Ising model on the Cairo pentagonal lattice, with J₁, J₂, J₃, J₅ and J₆

The infinite Cairo pentagonal lattice has sites (0,0), (4,4) of type A and (1,−3), (−3,−1), (3,1), (−1,3) of type B, repeated with periods (8,0) and (0,8), with metric R² = x² + y². Each site has a spin σ = ±1, and H = Σ J σᵢσⱼ, counting each pair once, with couplings labelled by symmetry class.

class | R² | example | pairs per site
1 | 8 | (5,−1) to (3,1), B–B | 1/3
2 | 10 | (0,0) to (3,1), A–B | 4/3
3 | 20 | (3,1) to (−1,3), B–B | 4/3
5 | 32 | (0,0) to (4,4), A–A | 2/3
6 | 40 | (−3,−1) to (3,1), B–B | 2/3

Bound the ground-state energy per site, E₀, for (J₁, J₂, J₃, J₅, J₆) = (−12, 10, 8, −7, 6), (3, 2, 2, −2, 1), (−6, −2, 1, 1, 1), (12, 2, −1, −3, −2) and (20, 9, −9, 10, −8).

With spatial averages C = ⟨σᵢσⱼ⟩, the energy per site is E = (1/3)J₁C₁ + (4/3)J₂C₂ + (4/3)J₃C₃ + (2/3)J₅C₅ + (2/3)J₆C₆. An inequality that holds in every state of a small cluster can be averaged over all the cluster's symmetry images. That makes it a linear constraint on these moments in any configuration, periodic or not. Below, a, b, c, … are the values on a cluster's sites, in order, and brackets give the classes of their pairs. Each step adds a constraint that the last optimum violates, and minimizes E again. The steps were picked from a wider search, with the final certificate known.

For (−12, 10, 8, −7, 6), E = −4C₁ + (40/3)C₂ + (32/3)C₃ − (14/3)C₅ + 4C₆. Term by term, E ≥ −110/3 at the moments (C₁, C₂, C₃, C₅, C₆) = (1, −1, −1, 1, −1).
On the right triangle a (0,0), b (3,1), c (−1,3) [ab, ac in class 2; bc in 3], ⟨(a+b+c)²⟩ = 3 + 4C₂ + 2C₃ ≥ 1, as the sum is odd, so L₁ = 1 + 2C₂ + C₃ ≥ 0. It was −2 at the last optimum; now linear programming gives E ≥ −70/3 at (1, 0, −1, 1, −1).
On the right triangle a (1,−3), b (3,1), c (−1,3) [ab, bc in 3; ac in 6], (a+b+c)² ≥ 1 gives L₂ = 1 + 2C₃ + C₆ ≥ 0. It was −2; now E ≥ −58/3 at (1, −1/2, 0, 1, −1).
On (−3,−1), (0,0), (3,1) [ab, bc in 2; ac in 6], (a+b+c)² ≥ 1 gives L₃ = 1 + 2C₂ + C₆ ≥ 0. It was −1; now E ≥ −18 at (1, −1/3, −1/3, 1, −1/3).
On the centred square a (1,−3), b (−3,−1), c (0,0), d (3,1), e (−1,3) [ac, bc, cd, ce in 2; ab, ad, be, de in 3; ae, bd in 6], ⟨(a+b+c+d+e)²⟩ = 5 + 8C₂ + 8C₃ + 4C₆ ≥ 1, so L₄ = 1 + 2C₂ + 2C₃ + C₆ ≥ 0. It was −2/3; now E ≥ −46/3 at (1, −1/2, 0, 1, 0).
The certificate is E + 46/3 = (8/3)L₁ + 4L₄ + 4(1 − C₁) + (14/3)(1 − C₅), in which no term is negative. From above, a search of periodic cells suggests σ = +1 only where x − y ≡ 2 mod 4 (6-site cell). Per cell 0 of 2, 4 of 8, 8 of 8, 0 of 4 and 0 of 4 pairs are antiparallel, and the moments are (1, 0, −1, 1, 1), so E₀ = −46/3.
Relative to the ordering energy (a uniformly random configuration’s energy minus this one’s), 46/3, the gap went 139%, 52%, 26%, 17%, 0, and dropping one constraint reopens it to 17% (L₁) or 17% (L₄).

For (3, 2, 2, −2, 1), E = C₁ + (8/3)C₂ + (8/3)C₃ − (4/3)C₅ + (2/3)C₆. With L₁ to L₄, E ≥ −13/3 at (−1, 0, −1, 1, 1).
On (3,1), (−1,3), (1,5) [bc in 1; ab, ac in 3], (a+b+c)² ≥ 1 gives L₅ = 1 + C₁ + 2C₃ ≥ 0. It was −2; now E ≥ −11/3 at (−1, −1/2, 0, 1, 0).
On a (4,4), b (0,0), c (−1,3), d (1,5) [cd in 1; bc, da in 2; ab in 5], one of a = b, b ≠ c, c ≠ d, d ≠ a must fail. Their failure rates obey (1 − C₅)/2 + 2(1 + C₂)/2 + (1 + C₁)/2 ≥ 1, or L₆ = 2 + C₁ + 2C₂ − C₅ ≥ 0. It was −1; now E ≥ −29/9 at (−1/3, −1/3, −1/3, 1, 1/3).
The certificate is E + 29/9 = (2/9)L₁ + (2/3)L₄ + (5/9)L₅ + (4/9)L₆ + (8/9)(1 − C₅). Take σ = +1 only where y ≡ 1, 3 mod 6 (18-site cell). Per cell 4 of 6, 16 of 24, 16 of 24, 0 of 12 and 4 of 12 pairs are antiparallel, which matches the optimum, so E₀ = −29/9.
Relative to the ordering energy, 29/9, the gap went 34%, 14%, 0, and dropping one constraint reopens it to 3.4% (L₁), 14% (L₄), 34% (L₅) or 14% (L₆). For general couplings the multipliers are (4J₂ + 4J₃ − 2J₁ − 8J₆)/9 on L₁, 2J₆/3 on L₄, (J₁ − 2J₂ + 4J₃ − 2J₆)/9 on L₅, (2J₁ + 2J₂ − 4J₃ + 2J₆)/9 on L₆ and (4J₃ − 2J₁ − 2J₂ − 6J₅ − 2J₆)/9 on (1 − C₅). Varying J₂ alone, the proof holds for 3/2 ≤ J₂ ≤ 9/2. Below 3/2 the structure is beaten by σ = +1 only where y ≡ 1 mod 4 (6-site cell), with moments (−1, 0, 0, 1, −1).

For (−6, −2, 1, 1, 1), E = −2C₁ − (8/3)C₂ + (4/3)C₃ + (2/3)C₅ + (2/3)C₆. With L₁ to L₆, E ≥ −6 at (1, 1, −1, −1, 1).
On the sites of L₁, (b+c−a)² ≥ 1 gives L₇ = 1 − 2C₂ + C₃ ≥ 0. It was −2; now E ≥ −14/3 at (1, 1, 1, −1, −1).
On (0,0), (3,1), (4,4) [ab, bc in 2; ac in 5], (a−b+c)² ≥ 1 gives L₈ = 1 − 2C₂ + C₅ ≥ 0. It was −2; now E ≥ −4 at (1, 1/2, 0, 0, −1).
On the sites of L₃, (a−b+c)² ≥ 1 gives L₉ = 1 − 2C₂ + C₆ ≥ 0. It was −1; now E ≥ −34/9 at (1, 1/3, −1/3, −1/3, −1/3).
On the sites of L₄, ⟨(a+b−c+d+e)²⟩ = 5 − 8C₂ + 8C₃ + 4C₆ ≥ 1, so L₁₀ = 1 − 2C₂ + 2C₃ + C₆ ≥ 0. It was −2/3; now E ≥ −10/3 at (1, 1/2, 0, 0, 0).
The certificate is E + 10/3 = (2/3)L₈ + (2/3)L₁₀ + 2(1 − C₁). Take σ = −1 only where x ≡ 0, 1, 7 mod 8 (6-site cell). Per cell 0 of 2, 4 of 8, 8 of 8, 4 of 4 and 0 of 4 pairs are antiparallel, and the moments are (1, 0, −1, −1, 1), so E₀ = −10/3.
Relative to the ordering energy, 10/3, the gap went 80%, 40%, 20%, 13%, 0, and dropping one constraint reopens it to 20% (L₈) or 13% (L₁₀).

For (12, 2, −1, −3, −2), E = 4C₁ + (8/3)C₂ − (4/3)C₃ − 2C₅ − (4/3)C₆. With L₁ to L₁₀, E ≥ −26/3 at (−1, 0, 1, 1, 1).
On the sites of L₅, (b+c−a)² ≥ 1 gives L₁₁ = 1 + C₁ − 2C₃ ≥ 0. It was −2; now E ≥ −22/3 at (−1, 0, 0, 1, 1).
The certificate is E + 22/3 = (4/3)L₆ + (2/3)L₁₁ + 2(1 + C₁) + (2/3)(1 − C₅) + (4/3)(1 − C₆). Take σ = +1 only at (−3,−1), (3,1), (7,3), (1,5), with periods (8,8), (8,−8) (12-site cell). Per cell 4 of 4, 8 of 16, 8 of 16, 0 of 8 and 0 of 8 pairs are antiparallel, which matches the optimum, so E₀ = −22/3.
Relative to the ordering energy, 22/3, the gap went 18%, 0, and dropping one constraint reopens it to 18% (L₆) or 18% (L₁₁). For general couplings the multipliers are 2J₂/3 on L₆, −2J₃/3 on L₁₁, (J₁ − 2J₂ + 2J₃)/3 on (1 + C₁), (−2J₂ − 2J₅)/3 on (1 − C₅) and −2J₆/3 on (1 − C₆). Varying J₆ alone, the proof holds for J₆ ≤ 0. Above 0 the structure is beaten by σ = +1 only where y ≡ 1 mod 4 (6-site cell), with moments (−1, 0, 0, 1, −1).

For (20, 9, −9, 10, −8), E = (20/3)C₁ + 12C₂ − 12C₃ + (20/3)C₅ − (16/3)C₆. With L₁ to L₁₁, E ≥ −88/3 at (1, −1, 1, −1, 1).
On the sites of L₈, (a+b+c)² ≥ 1 gives L₁₂ = 1 + 2C₂ + C₅ ≥ 0. It was −2; now E ≥ −56/3 at (−1, 0, 0, −1, 1).
The certificate is E + 56/3 = 6L₁₁ + 6L₁₂ + (2/3)(1 + C₁) + (2/3)(1 + C₅) + (16/3)(1 − C₆). Take σ = −1 only at (1,−3), (−3,−1), (3,1), (−1,3), (−4,4), (4,4), with periods (8,8), (8,−8) (12-site cell). Per cell 4 of 4, 8 of 16, 8 of 16, 8 of 8 and 0 of 8 pairs are antiparallel, which matches the optimum, so E₀ = −56/3.
Relative to the ordering energy, 56/3, the gap went 57%, 0, and dropping one constraint reopens it to 64% (L₁₁) or 57% (L₁₂). As C₃ = −(1/2)L₁₁ + (1/2)(1 + C₁), any configuration within ε of E₀ has −(1/12)ε ≤ C₃ ≤ (3/4)ε.

The searches whose results were kept took 0.4 s.